An organic radical with 13 nuclei, in a field

An electron spin 1/2 has H = 60 Sᶻ + Σ A S·I (model values, MHz) with 6 × ¹H (I = 1/2, A = 30), 3 × ¹H (I = 1/2, A = 12) and 4 × ¹H (I = 1/2, A = 4). Bound the lowest energy E at M = Sᶻ + Σ Iᶻ = −3, 0 and 2.

Bounds are rounded outwards (lower ones down, upper ones up), and the pieces' minima and the coefficients in Hψ/ψ are rounded down. Gains and percentages come from the printed bounds.

A star of bonds has no sign problem, so by Perron–Frobenius each group's total spin K is maximal in the lowest state, K = (3, 3/2, 2). Give each a piece A S·K + βSᶻ − μm, with m = Sᶻ + Kᶻ. These sum to H − μM if Σβ = 60 + 2μ, and then E ≥ μM + the sum of their minima. Their lower Breit–Rabi levels are −A/4 − μm − ½√(A²(K+½)² + 2Aβm + β²), or AK/2 ± β/2 − μm in the stretched states m = ±(K+½). With μ = 0, β = (35, 19, 6) gives E ≥ −73.644 − 21.662 − 8.212 = −103.518 at every M.

Barta's bound is E ≥ min Hψ/ψ for any ψ > 0, with the off-diagonal elements made negative. View a group as 2K qubits with n up, and take ψ = Π zⁿ. To the diagonal energy, flip-flops add −Σ|A|z(2K − n)/2 with the electron up, and −Σ|A|n/(2z) with it down.

M = −3. The basis state Sᶻ = −1/2, Kᶻ = (1, −3/2, −2) gives E ≤ −(60 + 30×1 − 12×3/2 − 4×2)/2 = −32. With μ = −4 the minima are:
  A = 30, β = 29, at m = −1/2: −7.5 − 2 − ½√(105² − 870 + 29²) ≥ −61.931
  A = 12, β = 16, at m = −1: −3 − 4 − ½√(24² − 384 + 16²) ≥ −17.584
  A = 4, β = 7, at m = −3/2: −1 − 6 − ½√(10² − 84 + 7²) ≥ −11.032
So E ≥ −61.931 − 17.584 − 11.032 + 12 = −78.547. With z = (0.85, 0.23, 0.065), Hψ/ψ is at least:
  electron up, Σn = 3: −109.16 + 27.75n₁ + 7.38n₂ + 2.13n₃, least at (0, 0, 3): −102.77
  electron down, Σn = 4: 28 − 32.648n₁ − 32.087n₂ − 32.77n₃, least at (0, 0, 4): −103.08
So E ≥ −103.08 by Barta. Diagonalizing 24 states certifies [−69.833, −69.832], with ⟨Kᶻ⟩ ≈ (−0.04, −0.92, −1.90).

M = 0. The basis state Sᶻ = −1/2, Kᶻ = (3, −1/2, −2) gives E ≤ −(60 + 30×3 − 12×1/2 − 4×2)/2 = −68. With μ = −3.6 the minima are:
  A = 30, β = 27.8, at m = 1/2: −7.5 + 1.8 − ½√(105² + 834 + 27.8²) ≥ −61.896
  A = 12, β = 15, at m = 0: −3 − ½√(24² + 15²) ≥ −17.151
  A = 4, β = 10, at m = −3/2: −1 − 5.4 − ½√(10² − 120 + 10²) ≥ −10.873
So E ≥ −61.896 − 17.151 − 10.873 = −89.92. With z = (1.36, 1.36, 1), Hψ/ψ is at least:
  electron up, Σn = 6: −182.88 + 35.4n₁ + 14.16n₂ + 4n₃, least at (0, 2, 4): −138.56
  electron down, Σn = 7: 28 − 26.03n₁ − 10.412n₂ − 4n₃, least at (6, 1, 0): −138.592
So E ≥ −138.592 by Barta. Diagonalizing 38 states certifies [−83.038, −83.037], with ⟨Kᶻ⟩ ≈ (1.98, 0.17, −1.81).

M = 2. The basis state Sᶻ = −1/2, Kᶻ = (3, 3/2, −2) gives E ≤ −(60 + 30×3 + 12×3/2 − 4×2)/2 = −80. With μ = −3 the minima are:
  A = 30, β = 24, at m = 3/2: −7.5 + 4.5 − ½√(105² + 2160 + 24²) ≥ −61.654
  A = 12, β = 16, at m = 1: −3 + 3 − ½√(24² + 384 + 16²) ≥ −17.436
  A = 4, β = 14, at m = −3/2: −1 − 4.5 − ½√(10² − 168 + 14²) ≥ −11.157
So E ≥ −61.654 − 17.436 − 11.157 − 6 = −96.247. With z = (1.9, 6.3, 1), Hψ/ψ is at least:
  electron up, Σn = 8: −320.4 + 43.5n₁ + 43.8n₂ + 4n₃, least at (4, 0, 4): −130.4
  electron down, Σn = 9: 28 − 22.895n₁ − 6.953n₂ − 4n₃, least at (6, 3, 0): −130.229
So E ≥ −130.4 by Barta. Diagonalizing 31 states certifies [−89.754, −89.753], with ⟨Kᶻ⟩ ≈ (2.84, 1.40, −1.81).

Each bound's distance from the upper end of E's enclosure, relative to that end's gain below the basis state. The last two bounds optimize a log ψ that is quadratic in the n's:
M | gain | pieces | Barta | quadratic, lower | quadratic, upper
−3 | 37.832 | 23% | 88% | −69.925 (0.25%) | −69.832 (<0.01%)
0 | 15.037 | 46% | 369% | −85.43 (16%) | −82.966 (0.47%)
2 | 9.753 | 67% | 417% | −91.99 (23%) | −89.733 (0.21%)